The saturation field of the spin-(1, ½, ½, 1) Heisenberg chain of linked tetrahedra

Each cell n ∈ ℤ has spins aₙ, bₙ, cₙ and dₙ of lengths 1, ½, ½ and 1 (ħ = 1), and

H = H₀ − h Sᶻ_total, with H₀ = Σₙ [aₙ·bₙ + aₙ·cₙ + aₙ·dₙ + bₙ·cₙ + bₙ·dₙ + cₙ·dₙ − 1.5 dₙ·aₙ₊₁].

Bracket h_sat, the least h at which the polarized state is a ground state.

Upper bounds are rounded up.

The polarized state has ⟨H₀⟩ = 4 × 1/2 + 1 + 1/4 − 1.5 × 1 = 1.75 per cell. A magnon (one spin lowered by a step) of momentum k costs an eigenvalue of h + T, where the Hermitian matrix T has

T_aa = −0.5, T_bb = −2.5, T_cc = −2.5, T_dd = −0.5, T_ab = 0.5√2, T_ac = 0.5√2, T_ad = 1 − 1.5 e^(−ik), T_bc = 0.5, T_bd = 0.5√2, T_cd = 0.5√2.

With u = cos k, det(h + T) = (h − 3)²(h² + 3u − 3). The largest root in h is the same at every k (a flat band). Below it a magnon lowers the energy, so h_sat ≥ h₁ = 3.

For each spin let ν = s − Sᶻ and β = S⁺/√(2s). Then, summing the quadratic form over sites, H = const + β†(h + T)β + V, with

V = Σₙ [ν(aₙ)ν(bₙ) + ν(aₙ)ν(cₙ) + ν(aₙ)ν(dₙ) + ν(bₙ)ν(cₙ) + ν(bₙ)ν(dₙ) + ν(cₙ)ν(dₙ) − 1.5 ν(dₙ)ν(aₙ₊₁) + (h − 0.5) ν(aₙ)(ν(aₙ) − 1)/2 + (h − 0.5) ν(dₙ)(ν(dₙ) − 1)/2].

At h = 3, with |A|² = A†A, β†(h + T)β = Σₙ [(1/2) |a⁺ₙ + b⁺ₙ + c⁺ₙ + d⁺ₙ|² + (3/4) |d⁺ₙ − a⁺ₙ₊₁|²]. Magnons attract through ν(dₙ)ν(aₙ₊₁), so h₁ might not suffice.

From above, H is the sum of the translates of

K = a₁·b₁ + a₁·c₁ + a₁·d₁ + b₁·c₁ + b₁·d₁ + c₁·d₁ − (3/2) d₁·a₂ − h[(1/2) (aᶻ₁ + aᶻ₂) + bᶻ₁ + cᶻ₁ + dᶻ₁],

whose polarized state lies below all its states with 1, 2, 3 and 4 magnons beyond h ≈ 4.9292, 4.433, 2.808 and 2.066 respectively (no larger number needs more than the highest of these), so h_sat ≤ 4.930. Adding to K the best terms that cancel between translates gives 3.00001.

So 3 ≤ h_sat ≤ 3.00001, which is within 0.00001 of h₁. The upper bound comes from K with the best terms added, by a separate certificate that is not printed.

With coupling g on dₙ·aₙ₊₁, the cluster a₁…c₂ confirms each h₁ as h_sat to 0.00001:

g | h₁ | reached at
each of −0.375, −0.75, −2.25, −3 and −4.5 | 3 | every k